The Lipkin–Meshkov–Glick model with 80 fermions: bounds from sums of squares

80 fermions occupy two 80-fold levels a distance 200 apart, in the multiplet of largest quasi-spin. They have the pair-scattering term −(S₊² + S₋²)/2 and an exchange term −2 (S_x² + S_y²). On the 81 states of S = 40, with [S_x, S_y] = iS_z,
H = −3 S_x² − S_y² + 200 S_z.
Bound the lowest eigenvalue E.

Bounds are rounded outwards (lower ones down, upper ones up). Gaps and percentages come from the printed numbers, unless stated otherwise.

A coherent state along the unit vector n has ⟨S_x²⟩ = 1580 n_x² + 20, so ⟨H⟩ = −4740 n_x² − 1580 n_y² + 8000 n_z − 80. At n = (0.54, 0, −√0.7084), E ≤ −8195.50. At the unrounded minimum the curvatures of ⟨H⟩/S are 68.22 and 158.0, so harmonic fluctuations would lower its −8195.527 by (√158.0 − √68.22)²/4, to −8200.172 (uncertified). With m the projection on the unrounded best n, the states m = 39 and 38 lie 113 and 228 above m = 40, and |⟨40|H|38⟩| ≈ 31.9. Mixing m ≥ 38 gives E ≤ −8199.970, m ≥ 36 gives E ≤ −8200.488, m ≥ 32 gives E ≤ −8200.644 and m ≥ 24 gives E ≤ −8200.658.

Berezin–Lieb. H is an integral over coherent-state projectors, which resolve the identity, of a function found by S_x → 41 n_x and S_x² → 41·41.5 n_x² − 20.5. So E is at least that function's minimum on the sphere. The function is −5104.5 n_x² − 1701.5 n_y² + 8200 n_z + 82. Adding 5104.5 (n² − 1) and completing squares, E ≥ 82 − 5104.5 − 4100²/5104.5 ≥ −8315.68.

Real squares. Adding 3 times the Casimir S_x² + S_y² + S_z² = 1640 gives H + 4920 = 2 S_y² + 3 S_z² + 200 S_z. Completing each square, E ≥ −4920 − 100²/3 ≥ −8253.34. Equality would need the sharp values S_y = 0 and S_z ≈ −33.3, against ΔS_x ΔS_y ≥ |⟨S_z⟩|/2 ≈ 16.65.

Complex squares are positive too, and bring in the commutators:
A = 0.002 S_x − 0.063 iS_y, A†A = 0.000004 S_x² + 0.003969 S_y² + 0.000126 S_z,
B = 3.002 S_z + 99.9685, B†B = 9.012004 S_z² + 600.210874 S_z + 9993.70099225.
With 3.002 times the Casimir,
H + 4923.28 = 0.002 S_x² + 2.002 S_y² + 3.002 S_z² + 200 S_z = A†A/0.002 + B†B/3.002 + r S_y² − 99.9685²/3.002,
where r = 2.002 − 0.063²/0.002 ≈ 0.018 > 0. So E ≥ −4923.28 − 99.9685²/3.002 ≥ −8252.30.

Diagonalization gives E ≤ −8200.811, which is about 5.28 below the best coherent state's −8195.527. Gaps are shares of that 5.28. The ground state's unrounded moments give ⟨A†A/0.002⟩ ≈ 23, ⟨B†B/3.002⟩ ≈ 28 and ⟨r S_y²⟩ ≈ 0.21. The harmonic estimate is too high by 12%. The best sums of squares of polynomials of degree d in the spin give these bounds, beside the (uncertified) moments of their dual solutions. Each row has its own certificate, which isn't printed, so d = 1 can beat the rounded squares above.
d | operators | E ≥ | gap | ⟨S_x²⟩ | ⟨S_y²⟩ | ⟨S_z²⟩ | ⟨S_z⟩ | time
1 | 4 | −8252.286 | 975% | 530.52 | 0.52 | 1108.95 | −33.30 | 20 ms
2 | 9 | −8202.812 | 38% | 454.68 | 10.27 | 1175.05 | −34.14 | 40 ms
3 | 16 | −8201.219 | 7.7% | 457.72 | 11.68 | 1170.60 | −34.08 | 0.2 s
4 | 25 | −8200.909 | 1.9% | 458.90 | 12.02 | 1169.08 | −34.06 | 0.4 s
exact | – | −8200.812 | – | 459.21 | 12.12 | 1168.67 | −34.06 | –

For other spins, with the linear terms multiplied by S/40, the energy, that scale and each method's gap are below. The row S = 40 uses the figures above, and the others unrounded ones.
S | E ≤ | scale | Berezin–Lieb | real squares | d = 1 | d = 2
10 | −528.41 | 4.12 | 689% | 241% | 221% | 1.5%
20 | −2069.49 | 4.79 | 1188% | 497% | 477% | 16%
40 | −8200.81 | 5.28 | 2176% | 995% | 975% | 38%
80 | −32666.39 | 9.21 | 2473% | 1162% | 1150% | 22%